Bose–Bose mixture on the triangular lattice at filling 1/2 + 1/2

Each site of the infinite triangular lattice holds any number of bosons a and b, with n = n_a + n_b. A site has 6 neighbours.
H = −Σ_⟨ij⟩ K_ij + Σ u_i, with K_ij = a_i†a_j + ¼b_i†b_j + h.c. and u = 20n_a(n_a − 1) + 40n_b(n_b − 1) + 10n_a n_b.
Bound e, the lowest energy per site at mean density ⟨n_a⟩ = 1/2 and ⟨n_b⟩ = 1/2.

Bounds and percentage ranges are rounded outwards (lower ends down, upper ends up). Gaps and other percentages come from the printed numbers.

Anderson's bound writes H as a sum of overlapping cluster Hamiltonians h, each at least its lowest level. A chemical potential handles the density: replacing u by v = u − 2n_b shifts e by −1. Each h conserves N = Σ n, so small N can be diagonalized (levels at or near the minimum are rounded down, to certified floors). For the tail of large N, h is bounded by a sum of one-site floors, since K_ij ≤ κ_i + κ_j with κ = n_a + ¼n_b, and minimizing over the composition gives u ≥ (31/2)n² − 20n_a − 40n_b. Of the coefficients of n_a and n_b, the lower is used for n.
A bond has h = −K₁₂ + (1/6)(v₁ + v₂). On |a, b⟩, |ab, 0⟩ (symmetrized) it is [−1/3, −5/4; −5/4, 4/3]. For N = 0…5 the lowest levels, with their (N_a, N_b), are 0, −1 (1, 0), −1.0024 (1, 1), −0.019 (1, 2), 2.094 (2, 2), 8.788 (3, 2). For whole n the floor is (31/12)n² − 7.25n ≥ 8n − 22.5 on each end, so h ≥ 8N − 45, which is at least 3 from N = 6 on. So e ≥ 1 + 3 × (−1.0024) ≥ −2.008.

Trial states bound e from above. The best Gutzwiller product of one-site states that was found has probabilities P(0), P(1), … ≈ 0.104, 0.792, 0.103, 0.001, <0.001, … with |⟨a⟩| = 0.47 and |⟨b⟩| = 0.41. From its unrounded amplitudes, on-site energy 1.21034 and hopping −1.58829 give e ≤ −0.377. Products of clusters of 2 sites, holding 1/6 of the bonds, give −0.397. Those of 3 sites, holding 1/3 of the bonds, give −0.421.

In the table, a cluster's bonds first have equal weights within a class, each with its share of its ends. Then each u, n_a, n_b and bond gets its own weight. The chemical potential is optimized for every entry. Sectors up to the listed N are certified one by one, on symmetric states, which hold the lowest level by Perron–Frobenius. Gaps from the reweighted bounds to −0.421 are relative to T = 1.60, the size of the hopping energy in the cluster product.
clusters | sites | N ≤ | states in the largest sector | e ≥ (equal) | e ≥ (reweighted) | gap | seconds
bonds | 2 | 18 | 50 | −2.007 | −2.007 | 99% | 0.5
pairs of adjacent bonds | 3 | 10 | 225 | −1.355 | −1.309 | 56% | 1
triangles | 3 | 10 | 78 | −1.250 | −1.250 | 52% | 0.3
two triangles on one bond | 4 | 12 | 1896 | −1.099 | −1.077 | 41% | 4

Once averaged over the lattice's symmetries, a state has the same ⟨n⟩, ⟨u⟩ and ⟨K⟩ throughout each class, and reweighting exploits that. The optimum of the equally weighted two triangles on one bond has these uncertified averages:
part | averages | its best share of the class's u or K
α: 2 sites of degree 2 | ⟨n⟩ = 1.00, ⟨u⟩ = 1.00 | 0.24
β: 2 sites of degree 3 | ⟨n⟩ = 1.00, ⟨u⟩ = 1.15 | 0.76
4 bonds α–β | ⟨K⟩ = 0.74 | 0.68
1 bond β–β | ⟨K⟩ = 0.69 | 0.32
After reweighting, ⟨u⟩ = 1.10 on sites and ⟨K⟩ = 0.73 on bonds. Leaving the weights of n, of u or of the bonds unoptimized gives −1.088, −1.096 or −1.094. With all weights free, also making equivalent sites agree on every P(n) up to n = 4 gives −1.073. At the reweighted optimum (−1.077) the 4-site cluster has N = 4, and P(n) ≈ 0.097, 0.806, 0.096, 0.001, <0.001, … on a site of degree 3, against 0.102, 0.796, 0.101, 0.001, <0.001, … in the cluster product. Thus −1.073 ≤ e ≤ −0.421, and the Gutzwiller bound is too high by 2.7% to 44% of T.

With the hopping scaled by s, using reweighted triangles:
s | e ≥ | Gutzwiller e ≤
1/4 | −0.075 | 0.000
1/2 | −0.317 | 0.000
3/4 | −0.721 | −0.064
5/4 | −1.868 | −0.830
3/2 | −2.547 | −1.363
2 | −4.017 | −2.581
As e is concave in s, the true hopping energy at s = 1 is at least (−4.017 + 0.421)/1 = −3.596 and at most (−0.421 + 0.075)/0.75 < −0.461.